Three gravitating masses, 1, 2 and 6

In the 3D continuum (ħ = 1), three particles with masses 1, 2 and 6 have
H = p₁²/2 + p₂²/4 + p₃²/12 − 2/r₁₂ − 6/r₁₃ − 12/r₂₃.
E is the bottom of the spectrum at zero total momentum.

Final and intermediate bounds are rounded outwards (lower ones down, upper ones up), with their coefficients rounded in the safe direction. Gaps come from the printed bounds.

1. Pairs. If the momentum k is conjugate to a separation r, then ak² − g/r is a hydrogen atom, so at least −g²/(4a). A sum of such terms is at least the sum of their minima. If each particle splits its kinetic energy equally among its pairs, they get a = 3/8, 7/24, 1/6, and E ≥ −(4/(3/8) + 36/(7/24) + 144/(1/6))/4 = −5240/21 ≥ −249.6.

2. Pairs at zero total momentum. Each of these momenta is conjugate to its pair's separation, and is squared using p₁ + p₂ + p₃ = 0:
k₁₂ = 0.9p₁ − p₂/10, k₁₂² = 0.9p₁² + p₂²/10 − 0.09p₃²
k₁₃ = 0.97p₁ − 0.03p₃, k₁₃² = 0.97p₁² − 0.0291p₂² + 0.03p₃²
k₂₃ = 3p₂/4 − p₃/4, k₂₃² = −3p₁²/16 + 3p₂²/4 + p₃²/4
The kinetic energy is at least 0.145k₁₂² + 0.444k₁₃² + 0.331k₂₃², term by term:
p₁²: 0.9·0.145 + 0.97·0.444 − (3/16)·0.331 ≤ 1/2
p₂²: 0.1·0.145 − 0.0291·0.444 + (3/4)·0.331 ≤ 1/4
p₃²: −0.09·0.145 + 0.03·0.444 + (1/4)·0.331 ≤ 1/12
So E ≥ −(4/0.145 + 36/0.444 + 144/0.331)/4 ≥ −136.0.

3. Local energy. The positive ψ = exp(−4r₁₂/3 − 36r₁₃/7 − 18r₂₃) cancels every 1/r, and by Barta's inequality E is at least the least value of
Hψ/ψ = −4/3 − 108/7 − 108 − (48/7)·cos θ₁ − 12·cos θ₂ − (108/7)·cos θ₃,
where θᵢ is the triangle's angle at i. With unit vectors eᵢ along the opposite sides, taken round the triangle, Σ wᵢ cos θᵢ = w₁w₂w₃(Σ 1/wᵢ² − |Σ eᵢ/wᵢ|²)/2. Dropping the square leaves ((108/7)·12/(48/7) + (108/7)·(48/7)/12 + 12·(48/7)/(108/7))/2 = 6049/294. So E ≥ −145.4.

4. A trial state. Any state's mean energy bounds E from above. Put r₁₂ = x + y, r₁₃ = x + z, r₂₃ = y + z, with volume r₁₂r₁₃r₂₃ dx dy dz. For the weight exp(−αx − βy − γz), let Π = αβγ. In units of 1/Π³, the overlap (the integral of 1) is 2(α + β + γ)(αβ + αγ + βγ) − 4Π, and the integral of 1/r₁₂ is 2α²β² + (α + β + γ)Π. By parts, ψ = e^(−F) has ⟨p²⟩ = ⟨∇²F⟩/2. Take ψ = exp(−r₁₂/2 − 3r₁₃/2 − 5r₂₃).
ψ² has (α, β, γ) = (4, 11, 13), Π = 572 and overlap 2·28·239 − 4·572 = 11096. 1/r₁₂ gives 2·44² + 16016 = 19888, 1/r₁₃ gives 2·52² + 16016 = 21424 and 1/r₂₃ gives 2·143² + 16016 = 56914.
Then p₁² gives (1/2)·19888 + (3/2)·21424 = 42080, p₂² gives (1/2)·19888 + 5·56914 = 294514 and p₃² gives (3/2)·21424 + 5·56914 = 316706. The kinetic energy is (1/2)·42080 + (1/4)·294514 + (1/12)·316706 = 363182/3 and the net attraction is 2·19888 + 6·21424 + 12·56914 = 851288.
Multiplying the exponents by λ gives ⟨H⟩ ≤ 10.911λ² − 76.720λ. At λ ≈ 3.516, E ≤ −76.720²/(4·10.911) ≤ −134.8.

Result: −136.0 ≤ E ≤ −134.8. Relative to the trial state's total binding, 134.8, the gaps are 85.2% (equal shares), 0.89% (tuned shares) and 7.9% (local energy). A large basis gives −134.9 (uncertified), 1.1 above the lower bound and 0.1 below the upper.

Since ⟨k²⟩ ≥ ⟨1/r⟩², step 2 also shows that the true ground state has Σ a(⟨1/r⟩ − g/(2a))² ≤ 136.0 − 134.8 = 1.2. Hence
⟨1/r₁₂⟩ lies within √(1.2/0.145) of 2/(2·0.145), so between 4.01 and 9.78; the trial state has 6.30.
⟨1/r₁₃⟩ lies within √(1.2/0.444) of 6/(2·0.444), so between 5.11 and 8.41; the trial state has 6.79.
⟨1/r₂₃⟩ lies within √(1.2/0.331) of 12/(2·0.331), so between 16.2 and 20.1; the trial state has 18.0.

Second case. Three particles with masses 1, 2 and 6 have
H = p₁²/2 + p₂²/4 + p₃²/12 − 1/r₁₂ − 1/r₁₃ − 1/r₂₃.

1. Pairs. If each particle splits its kinetic energy equally among its pairs, they get a = 3/8, 7/24, 1/6, and E ≥ −(1/(3/8) + 1/(7/24) + 1/(1/6))/4 = −127/42 ≥ −3.024.

2. Pairs at zero total momentum.
k₁₂ = 2p₁/3 − p₂/3, k₁₂² = 2p₁²/3 + p₂²/3 − 2p₃²/9
k₁₃ = 0.8p₁ − p₃/5, k₁₃² = 0.8p₁² − 0.16p₂² + p₃²/5
k₂₃ = 2p₂/3 − p₃/3, k₂₃² = −2p₁²/9 + 2p₂²/3 + p₃²/3
The kinetic energy is at least 75k₁₂²/196 + 75k₁₃²/196 + 27k₂₃²/98, term by term:
p₁²: (2/3)(75/196) + 0.8·(75/196) − (2/9)(27/98) = 1/2
p₂²: (1/3)(75/196) − 0.16·(75/196) + (2/3)(27/98) = 1/4
p₃²: −(2/9)(75/196) + 0.2·(75/196) + (1/3)(27/98) = 1/12
So E ≥ −(2/(75/196) + 1/(27/98))/4 = −2989/1350 ≥ −2.215.

3. Local energy. The positive ψ = exp(−2r₁₂/3 − 6r₁₃/7 − 3r₂₃/2) cancels every 1/r, and by Barta's inequality E is at least the least value of
Hψ/ψ = −1/3 − 3/7 − 3/4 − (4/7)·cos θ₁ − (1/2)·cos θ₂ − (3/14)·cos θ₃,
where θᵢ is the triangle's angle at i. With unit vectors eᵢ along the opposite sides, taken round the triangle, Σ wᵢ cos θᵢ = w₁w₂w₃(Σ 1/wᵢ² − |Σ eᵢ/wᵢ|²)/2. Here that vector's length is at least 14/3 − 7/4 − 2 ≥ 0, so the cosine terms are largest on a line with particle 3 in the middle, where they give 4/7 + 1/2 − 3/14 = 6/7. So E ≥ −2.370.

4. A trial state. Take ψ = exp(−r₁₂ − 3r₁₃/2 − 5r₂₃/2).
ψ² has (α, β, γ) = (5, 7, 8), Π = 280 and overlap 2·20·131 − 4·280 = 4120. 1/r₁₂ gives 2·35² + 5600 = 8050, 1/r₁₃ gives 2·40² + 5600 = 8800 and 1/r₂₃ gives 2·56² + 5600 = 11872.
Then p₁² gives 8050 + (3/2)·8800 = 21250, p₂² gives 8050 + (5/2)·11872 = 37730 and p₃² gives (3/2)·8800 + (5/2)·11872 = 42880. The kinetic energy is (1/2)·21250 + (1/4)·37730 + (1/12)·42880 = 141785/6 and the net attraction is 8050 + 8800 + 11872 = 28722.
Multiplying the exponents by λ gives ⟨H⟩ ≤ 5.7357λ² − 6.9713λ. At λ ≈ 0.6077, E ≤ −6.9713²/(4·5.7357) ≤ −2.118.

Result: −2.215 ≤ E ≤ −2.118. Relative to the trial state's total binding, 2.118, the gaps are 42.8% (equal shares), 4.6% (tuned shares) and 11.9% (local energy). A large basis gives −2.122 (uncertified).

Since ⟨k²⟩ ≥ ⟨1/r⟩², step 2 also shows that the true ground state has Σ a(⟨1/r⟩ − g/(2a))² ≤ 2.215 − 2.118 = 0.097. Hence
⟨1/r₁₂⟩ lies within √(0.097/(75/196)) of 1/(2·(75/196)), so between 0.80 and 1.82; the trial state has 1.19.
⟨1/r₁₃⟩ lies within √(0.097/(75/196)) of 1/(2·(75/196)), so between 0.80 and 1.82; the trial state has 1.30.
⟨1/r₂₃⟩ lies within √(0.097/(27/98)) of 1/(2·(27/98)), so between 1.22 and 2.41; the trial state has 1.75.